Counting the levels of BH⁵⁺ under −0.5 at R = 2

An electron in ℝ³ has H = −½Δ − 5/r_A − 1/r_B in atomic units, with A and B fixed 2 apart. How many states, not counting spin, lie below E = −0.5?

Intervals for energies are rounded outwards (lower ends down, upper ends up). The percentage comes from the printed numbers.

The united atom, of charge 6, has n < 6 there, or 1 + 4 + 9 + 16 + 25 = 55 states. The classical phase space holds 70.7. None of this is a proof.

With ξ = (r_A+r_B)/2, η = (r_B−r_A)/2 and axial angular momentum ±m, 2r_Ar_B(H + 0.5) splits into
X = −∂(ξ²−1)∂ + m²/(ξ²−1) + (ξ²−1) − 12ξ and Y = −∂(1−η²)∂ + m²/(1−η²) + (1−η²) − 8η.
Its positive prefactor keeps the number of negative directions, so each pair of eigenvalues with αᵢ + βⱼ < 0 is one level under −0.5, whose united-atom name has l = j+m and n = i+l+1. On Laguerre and Legendre series X and Y are diagonal plus squares. Dropping all squares gives αᵢ ≥ 2(2i+m+1) − m²/4 − 42 and βⱼ ≥ l(l+1) − 8. Keeping the squares among the first N and L coefficients raises these floors, and setting the other coefficients to zero gives ceilings. That brackets the number of levels at each m:
N | L | m=0 | m=1 | m=2 | m=3 | m=4 | m≥5 | states | time
0 | 0 | 0–58 | 0–46 | 0–31 | 0–21 | 0–11 | 0–6 | 0–288 | 1 ms
2 | 3 | 6–54 | 5–38 | 5–24 | 3–13 | 1–4 | 0–1 | 34–214 | 9 ms
3 | 5 | 12–44 | 9–29 | 6–18 | 3–9 | 1–2 | 0 | 50–160 | 10 ms
4 | 7 | 14–39 | 11–26 | 8–16 | 4–7 | 1 | 0 | 62–139 | 10 ms
5 | 9 | 19–37 | 13–23 | 8–13 | 4–6 | 1 | 0 | 71–123 | 20 ms
6 | 12 | 19–33 | 13–20 | 8–11 | 4–5 | 1 | 0 | 71–107 | 20 ms
8 | 16 | 19–26 | 13–15 | 8 | 4 | 1 | 0 | 71–82 | 30 ms
12 | 22 | 19 | 13 | 8 | 4 | 1 | 0 | 71 | 40 ms

Here are the eigenvalues, each certified to a unit in its last place, and the last β with which each α has a negative sum. All of them grow with m, so the first empty m ends the list.
m = 0: α = −31.1, −21.5, −14.2, −8.8, −1.7, 7.3, …; β = −4.1, 3.0, 7.9, 13.2, 20.9, 30.8, 42.7, …. −31.1 pairs up to 30.8 (1sσ to 6hσ); −21.5 pairs up to 20.9 (2sσ to 6gσ); −14.2 pairs up to 13.2 (3sσ to 6fσ); −8.8 pairs up to 7.9 (4sσ to 6dσ); −1.7 pairs up to −4.1 (5sσ).
m = 1: α = −31.1, −21.3, −13.5, −6.3, 2.1, …; β = 0.2, 6.8, 13.0, 20.9, 30.8, 42.7, …. −31.1 pairs up to 30.8 (2pπ to 6hπ); −21.3 pairs up to 20.9 (3pπ to 6gπ); −13.5 pairs up to 13.0 (4pπ to 6fπ); −6.3 pairs up to 0.2 (5pπ).
m = 2: α = −30.92, −20.91, −12.31, −3.85, …; β = 5.39, 12.61, 20.76, 30.73, 42.68, …. −30.92 pairs up to 30.73 (3dδ to 6hδ); −20.91 pairs up to 20.76 (4dδ to 6gδ); −12.31 pairs up to 5.39 (5dδ).
m = 3: α = −30.696, −20.331, −10.973, …; β = 12.000, 20.576, 30.678, 42.677, …. −30.696 pairs up to 30.678 (4fφ to 6hφ); −20.331 pairs up to 12.000 (5fφ).
m = 4: α = −30.39, −19.61, …; β = 20.32, 30.61, …. −30.39 pairs up to 20.32 (5gγ).
m = 5: α = −30.0, …; β = 30.5, …. No sum is negative.
That makes exactly 19 + 2×(13 + 8 + 4 + 1) = 71 states.

Compared with the united atom, 6gδ, 6fσ, 6hπ, 6hσ, 6fπ, 6hδ, 6dσ, 6hφ, 6gπ and 6gσ have sunk below −0.5. As 71 > 55, merging the nuclei, which does bound the ground state from below, fails for excited ones. The last level in is 6hφ, in [−0.50027, −0.50026], and the first out is 6hγ, in [−0.49681, −0.49680]. Phase space was 0.42% too low.

At R = 4, X's last terms become 4(ξ²−1) − 24ξ, and Y's 4(1−η²) − 16η.
m = 0: α = −34.5, −26.0, −19.0, −9.6, 2.5, 16.6, …; β = −9.8, 1.9, 10.9, 16.9, 23.6, 33.1, 44.8, …. −34.5 pairs up to 33.1 (1sσ to 6hσ); −26.0 pairs up to 23.6 (2sσ to 6gσ); −19.0 pairs up to 16.9 (3sσ to 6fσ); −9.6 pairs up to 1.9 (4sσ, 5pσ); 2.5 pairs up to −9.8 (5sσ).
m = 1: α = −34.24, −24.79, −15.49, −4.36, 8.87, …; β = −3.15, 7.44, 15.71, 23.47, 33.03, 44.75, …. −34.24 pairs up to 33.03 (2pπ to 6hπ); −24.79 pairs up to 23.47 (3pπ to 6gπ); −15.49 pairs up to 7.44 (4pπ, 5dπ); −4.36 pairs up to −3.15 (5pπ).
m = 2: α = −33.580, −22.980, −12.000, 0.560, …; β = 4.000, 14.000, 22.991, 32.922, 44.744, …. −33.580 pairs up to 32.922 (3dδ to 6hδ); −22.980 pairs up to 14.000 (4dδ, 5fδ); −12.000 pairs up to 4.000 (5dδ).
m = 3: α = −32.61, −20.88, −8.50, …; β = 12.00, 22.23, 32.72, …. −32.61 pairs up to 22.23 (4fφ, 5gφ); −20.88 pairs up to 12.00 (5fφ).
m = 4: α = −31.4, −18.6, …; β = 21.2, 32.4, …. −31.4 pairs up to 21.2 (5gγ).
m = 5: α = −30.0, …; β = 32.0, …. No sum is negative.
That makes exactly 18 + 2×(12 + 7 + 3 + 1) = 64 states. From R = 2, the list loses 6hφ, 6gδ, 6fπ and 6dσ.

At R = 8, X's last terms become 16(ξ²−1) − 48ξ, and Y's 16(1−η²) − 32η.
m = 0: α = −48.1, −38.8, −24.9, −7.4, 13.1, 36.1, …; β = −21.4, −1.5, 15.2, 27.7, 34.4, 42.1, 52.9, …. −48.1 pairs up to 42.1 (1sσ to 6hσ); −38.8 pairs up to 34.4 (2sσ to 6gσ); −24.9 pairs up to 15.2 (3sσ to 5dσ); −7.4 pairs up to −1.5 (4sσ, 5pσ); 13.1 pairs up to −21.4 (5sσ).
m = 1: α = −45.7, −33.1, −17.1, 2.0, 23.8, …; β = −10.7, 7.8, 22.8, 33.5, 42.1, 53.0, …. −45.7 pairs up to 42.1 (2pπ to 6hπ); −33.1 pairs up to 22.8 (3pπ to 5fπ); −17.1 pairs up to 7.8 (4pπ, 5dπ); 2.0 pairs up to −10.7 (5pπ).
m = 2: α = −42.4, −27.4, −9.4, 11.2, …; β = 0.5, 17.5, 31.1, 41.9, 53.1, …. −42.4 pairs up to 41.9 (3dδ to 6hδ); −27.4 pairs up to 17.5 (4dδ, 5fδ); −9.4 pairs up to 0.5 (5dδ).
m = 3: α = −38.6, −21.5, −1.9, …; β = 12.0, 27.9, 41.0, …. −38.6 pairs up to 27.9 (4fφ, 5gφ); −21.5 pairs up to 12.0 (5fφ).
m = 4: α = −34.4, −15.6, …; β = 24.1, 39.3, …. −34.4 pairs up to 24.1 (5gγ).
m = 5: α = −30.0, …; β = 37.1, …. No sum is negative.
That makes exactly 17 + 2×(11 + 7 + 3 + 1) = 61 states. From R = 2, the list loses 6hφ, 6gδ, 6gπ, 6fπ, 6fσ and 6dσ.